Ising chain, with J₁, J₂, J₄, K, L and h

An infinite chain has spins σ = ±1. The energy is the sum over i of w = J₁σᵢ₋₁σᵢ + J₂σᵢ₋₂σᵢ + J₄σᵢ₋₄σᵢ + Kσᵢ₋₃σᵢ₋₂σᵢ₋₁σᵢ + Lσᵢ₋₃σᵢ₋₁σᵢ − hσᵢ. Bound the least energy per site, E₀, over all sequences, for (J₁, J₂, J₄, K, L, h) = (−2, 5, 3, −3, −4, 4), (2, 1, 2, −1, 2, 3) and (−8, 4, 6, 7, 1, 10).

A sequence is a walk v → v′ on 16 states, the last four symbols, and w(x) is the cost of appending x. For any function u, u(v′) − u(v) telescopes, so E₀ ≥ min [w + u(v′) − u(v)] over all steps. Any cycle's mean cost is an upper bound, and the best u reaches the minimum mean cycle.

For (−2, 5, 3, −3, −4, 4), no step is cheaper than appending + to −+−+, so E₀ ≥ −2 − 5 − 3 + 3 − 4 − 4 = −15.

v | w(+) | w(−)
++++ | −5 | 5
+++− | 13 | −13
++−+ | −9 | 9
++−− | −3 | 3
+−++ | 9 | −9
+−+− | −1 | 1
+−−+ | −7 | 7
+−−− | −5 | 5
−+++ | −11 | 11
−++− | 7 | −7
−+−+ | −15 | 15
−+−− | −9 | 9
−−++ | 3 | −3
−−+− | −7 | 7
−−−+ | −13 | 13
−−−− | −11 | 11

Write the state as abde. A linear program finds the best polynomial u of each degree.
Karp's algorithm finds the cycle (++−−+−), which gives E₀ ≤ −17/3. Gaps are relative to the full range of the energy per site, from the minimum to the maximum mean cycle, 50/3.
Degree 1, 4 coefficients: u = a gives E₀ ≥ −13, a gap of 44%.
Degree 2, 10 coefficients: u = (4a + 7b + 5e + 4ab − 6ad + 3ae + 6bd − 11be + 8de)/3 gives E₀ ≥ −23/3, a gap of 12%.
Degree 3, 14 coefficients: u = (8b + 8e + ab − 10ad + 3ae + 5bd − 22be + 9de + 8abd + 8ade)/4 gives E₀ ≥ −6, a gap of 2.0%.
Degree 4, 15 coefficients: u = (2a + 4b + 6d + 14e + 6ab − 13ad + 14bd − 19be + 16de + 10ade + 11abde)/6 gives E₀ ≥ −17/3. Then no excess Δ = w + u(v′) − u(v) + 17/3 is negative:

v | u | Δ(+) | Δ(−)
++++ | 17/2 | 2/3 | 0
+++− | −13/6 | 44/3 | 8/3
++−+ | −37/6 | 6 | 8
++−− | 47/6 | 0 | 0
+−++ | 19/6 | 44/3 | 0
+−+− | −77/6 | 34/3 | 40/3
+−−+ | 31/6 | 8/3 | 0
+−−− | −5/6 | 10/3 | 8
−+++ | 19/6 | 0 | 34/3
−++− | 13/2 | 0 | 0
−+−+ | −37/6 | 0 | 14
−+−− | −37/6 | 8 | 20
−−++ | 55/6 | 8/3 | 0
−−+− | −15/2 | 0 | 14
−−−+ | 11/6 | 0 | 28/3
−−−− | −7/2 | 0 | 50/3

Δ vanishes along −−+− → −+−+ → +−++ → −++− → ++−− → +−−+ → −−+−, which repeats (++−−+−), so E₀ = (K + 2L − J₁ − J₂ − J₄)/3 = −17/3. No other cycle ties. A cheapest fault, …(++−−+−) ++−−++−−+− (++−−+−)…, pays 8/3 on +−−+ → −−++. Now vary L alone. As E₀ is concave, certificates at the crossings and limits (not shown) prove the whole table.

a ground state | E₀ | range
(+) | L − 1 | L ≤ −6
(++−−+−) | (2L − 9)/3 | −6 ≤ L ≤ −3
(++−−) | −5 | −3 ≤ L ≤ −2
(++++−−) | (−17 − L)/3 | −2 ≤ L ≤ 11/2
(+++−−) | (−21 − 3L)/5 | 11/2 ≤ L ≤ 8
(+++−+−−) | −1 − L | L ≥ 8

For (2, 1, 2, −1, 2, 3), no step is cheaper than appending + to −+−−, so E₀ ≥ −2 − 1 − 2 − 1 − 2 − 3 = −11.

v | w(+) | w(−)
++++ | 3 | −3
+++− | −3 | 3
++−+ | 3 | −3
++−− | −7 | 7
+−++ | 1 | −1
+−+− | −1 | 1
+−−+ | −3 | 3
+−−− | −1 | 1
−+++ | −1 | 1
−++− | −7 | 7
−+−+ | −1 | 1
−+−− | −11 | 11
−−++ | −3 | 3
−−+− | −5 | 5
−−−+ | −7 | 7
−−−− | −5 | 5

Karp's algorithm finds the cycle (++−+−−), which gives E₀ ≤ −10/3. Gaps are relative to the full range, 53/6.
Degree 1, 4 coefficients: u = (2a + d + 3e)/2 gives E₀ ≥ −6, a gap of 30%.
Degree 2, 10 coefficients: u = (2a − 2b + 2d + 6e − 3ab − 4ad − ae − 3bd − 3de)/4 gives E₀ ≥ −4, a gap of 7.5%.
Degree 3, 14 coefficients: u = (8a − 5b + 6d + 17e − 2ab − 8ad − 10ae + 8bd + 4be + 7abd − 9ade)/12 gives E₀ ≥ −10/3. Then no excess Δ = w + u(v′) − u(v) + 10/3 is negative:

v | u | Δ(+) | Δ(−)
++++ | 4/3 | 19/3 | 0
+++− | 1 | 0 | 8/3
++−+ | 2/3 | 5 | 0
++−− | −8/3 | 8/3 | 44/3
+−++ | −2/3 | 26/3 | 0
+−+− | 1/3 | 5/3 | 0
+−−+ | 11/3 | 0 | 2/3
+−−− | 5/3 | 1/3 | 0
−+++ | 11/3 | 0 | 5/3
−++− | −3 | 0 | 32/3
−+−+ | −1/3 | 2 | 5
−+−− | −4 | 0 | 20
−−++ | 10/3 | 2/3 | 0
−−+− | −2 | 0 | 19/3
−−−+ | −1/3 | 0 | 26/3
−−−− | −8/3 | 2/3 | 25/3

Δ vanishes along −+−− → +−−+ → −−++ → −++− → ++−+ → +−+− → −+−−, which repeats (++−+−−), so E₀ = (K − J₁ − J₂ − J₄ − 2L)/3 = −10/3. No other cycle ties. A cheapest fault, …(++−+−−) ++++−+−− (++−+−−)…, pays 2/3 on −−++ → −+++. Now vary h ≥ 0 alone.

a ground state | E₀ | range
(++−+−−) | −10/3 | 0 ≤ h ≤ 10/3
(++++−+−−) | (−10 − h)/4 | 10/3 ≤ h ≤ 74/7
(++++−) | (6 − 3h)/5 | 74/7 ≤ h ≤ 12
(+) | 6 − h | h ≥ 12

For (−8, 4, 6, 7, 1, 10), no step is cheaper than appending + to −+−+, so E₀ ≥ −8 − 4 − 6 − 7 + 1 − 10 = −34.

v | w(+) | w(−)
++++ | 0 | 0
+++− | 0 | 0
++−+ | −22 | 22
++−− | 6 | −6
+−++ | −16 | 16
+−+− | 16 | −16
+−−+ | −10 | 10
+−−− | −6 | 6
−+++ | −12 | 12
−++− | −12 | 12
−+−+ | −34 | 34
−+−− | −6 | 6
−−++ | −28 | 28
−−+− | 4 | −4
−−−+ | −22 | 22
−−−− | −18 | 18

Karp's algorithm finds the cycle (++++−−−), which gives E₀ ≤ −74/7. Gaps are relative to the full range, 249/7.
Degree 1, 4 coefficients: u = (12a + 3b)/2 gives E₀ ≥ −25, a gap of 41%.
Degree 2, 10 coefficients: u = (11a + 11b + 9d + 9e + 8bd − 4be + 8de)/2 gives E₀ ≥ −13, a gap of 6.8%.
Degree 3, 14 coefficients: nothing is gained, and the gap stays at 6.8%.
Degree 4, 15 coefficients: u = (47a + 77b + 77d + 63e − 5ad + 34bd − 21be + 64de − 32abde)/14 gives E₀ ≥ −74/7. Then no excess Δ = w + u(v′) − u(v) + 74/7 is negative:

v | u | Δ(+) | Δ(−)
++++ | 152/7 | 74/7 | 0
+++− | 78/7 | 10/7 | 0
++−+ | 2 | 0 | 128/7
++−− | 4/7 | 72/7 | 0
+−++ | 94/7 | 10/7 | 96/7
+−+− | −86/7 | 202/7 | 32/7
+−−+ | −40/7 | 64/7 | 88/7
+−−− | −4 | 0 | 32/7
−+++ | 142/7 | 0 | 94/7
−++− | 4/7 | 0 | 158/7
−+−+ | −10 | 0 | 296/7
−+−− | −16/7 | 8/7 | 104/7
−−++ | 20/7 | 0 | 254/7
−−+− | −96/7 | 128/7 | 18
−−−+ | −60/7 | 0 | 192/7
−−−− | −16 | 0 | 200/7

Δ vanishes along +−−− → −−−+ → −−++ → −+++ → ++++ → +++− → ++−− → +−−−, which repeats (++++−−−), so E₀ = (3J₁ − J₂ − 5J₄ − K + L − h)/7 = −74/7. No other cycle ties. A cheapest fault, …(++++−−−) ++++−++++−−− (++++−−−)…, pays 10/7 on +++− → ++−+ and 10/7 on +−++ → −+++, or 20/7 in all. Now vary K alone.

a ground state | E₀ | range
(+) | K − 7 | K ≤ −4
(++++−−) | (K − 29)/3 | −4 ≤ K ≤ −1
(++++−−−−) | −10 | −1 ≤ K ≤ 3
(++++−−−) | (−67 − K)/7 | 3 ≤ K ≤ 33/4
(++++−) | (−29 − 3K)/5 | 33/4 ≤ K ≤ 63/4
(+++−) | (1 − 2K)/2 | K ≥ 63/4